Three proposed lower bounds for 3 electrons (2 up, 1 down) in a 3D trap

In the 3D continuum and in oscillator units, 3 electrons (2 up, 1 down) have H = Σ (pᵢ² + rᵢ²)/2 + Σ 3/rᵢⱼ, with three pairs. E is the lowest energy.
Test these claims.
(a) Use 1/r ≥ 3/(2·2.5) − r²/(2·2.5³). Each electron's 2 partners reduce its spring constant by 6/2.5³, and the terms rᵢ·rⱼ average to zero, so E ≥ (11/2)·√(1 − 6/2.5³) + 13.5/2.5.
(b) Use 1/r ≥ 3/(2·2.5) − r²/(2·2.5³). An antisymmetric state of 3 fermions needs 2 quanta, so E ≥ 3/2 + 5·√(1 − 9/2.5³) + 13.5/2.5.
(c) Add a neutralizing ball of radius 2.5. The field's energy is positive, so Σ 1/rᵢⱼ ≥ 0.9·3²/2.5 − Σ rᵢⱼ²/(2·2.5³), and E ≥ 3/2 + 4·√(1 − 9/2.5³) + 24.3/2.5.

Final and intermediate bounds are rounded outwards (lower ones down, upper ones up) unless marked otherwise, with their coefficients rounded in the safe direction. The gap comes from the printed bounds.

1. A determinant. Fill the unit oscillator's orbitals, labelled by Cartesian quanta: (0,0,0) (1,0,0) for spin up; (0,0,0) for spin down. The pair distribution follows from the form factors ⟨a|e^(ik·r)|b⟩, quoted without e^(−x/2), where x = k²/2. Each mode contributes the Laguerre polynomial Lₙ(y) on the diagonal, and the squared modulus (m!/n!)y^(n−m)[Lₘ^(n−m)(y)]² between m < n quanta, with y half the square of that component of k. The squared form factors between different orbitals average to x/3 for (0,0,0)(1,0,0).
Averaged over directions, the square of the diagonal form factors' sum is 9 − 2x + x²/5.
Exchange removes the sum of all squared moduli, 2 + x²/5 (spin up) and 1 (spin down).
Halving the rest, Σ⟨e^(ik·rᵢⱼ)⟩ = (3 − x)e^(−x). By Fourier transformation, xʲe^(−x) adds to ⟨rˢ⟩ the Gaussian's value times (−s/2)(1 − s/2)…(j − 1 − s/2).
In Σ⟨1/rᵢⱼ⟩ the powers of x count as 1, 1/2 times √(2/π), which gives (3 − 1/2)·√(2/π) ≤ 1.9948.
No particle can lose a quantum, so the centre of mass is in its ground state, and the relative motion has the oscillator energy 1 + 3 = 4, half of it kinetic.

2. The upper bound. Stretching only the relative coordinates by t gives ⟨H⟩ ≤ 3/2 + 2/t² + 2t² + 5.9844/t. At t = 1.3, E ≤ 10.667.

3. A bound that holds. 1/r is convex in r², so 1/r ≥ 3/(2d) − r²/(2d³) for any d > 0, which leaves a solvable oscillator. The sum of rᵢⱼ² is the particle number times the sum of squared distances from the centre of mass, so only the relative modes soften, to a frequency Ω. Here Ω² = 1 − 9/d³ and the constant is 13.5/d. Filling shells, the relative modes give at least 4Ω. At and near the optimized d:
d = 2.2: Ω = √(1 − 9/2.2³) ≥ 0.3934 and E ≥ 3/2 + 4·0.3934 + 13.5/2.2 ≥ 9.209
d = 2.5: Ω = √(1 − 9/2.5³) ≥ 0.6511 and E ≥ 3/2 + 4·0.6511 + 13.5/2.5 ≥ 9.504
d = 3.1: Ω = √(1 − 9/3.1³) ≥ 0.8354 and E ≥ 3/2 + 4·0.8354 + 13.5/3.1 ≥ 9.196

4. The claims.
(a) comes to about 9.717, which the bounds here don't decide. The argument fails. Σ rᵢ·rⱼ over pairs can be as low as −Σ rᵢ²/2, which replaces 2 by 3 for the relative modes.
(b) comes to about 10.156, which the bounds here don't decide. The argument fails. The spatial function is antisymmetric only within the 2 up and the 1 down, which needs one quantum.
(c) comes to 13.824 (rounded down), and is false: the trial state lies at least 3.157 below it. The field's energy includes each electron's own, which has to be made finite by smearing and then subtracted. With balls, that takes off at least 0.9·3^(4/3)/2.5.

Result: 9.504 ≤ E ≤ 10.667. The gap is 22.5% of the trial energy's rise above the free level, 10.667 − 11/2 = 5.167.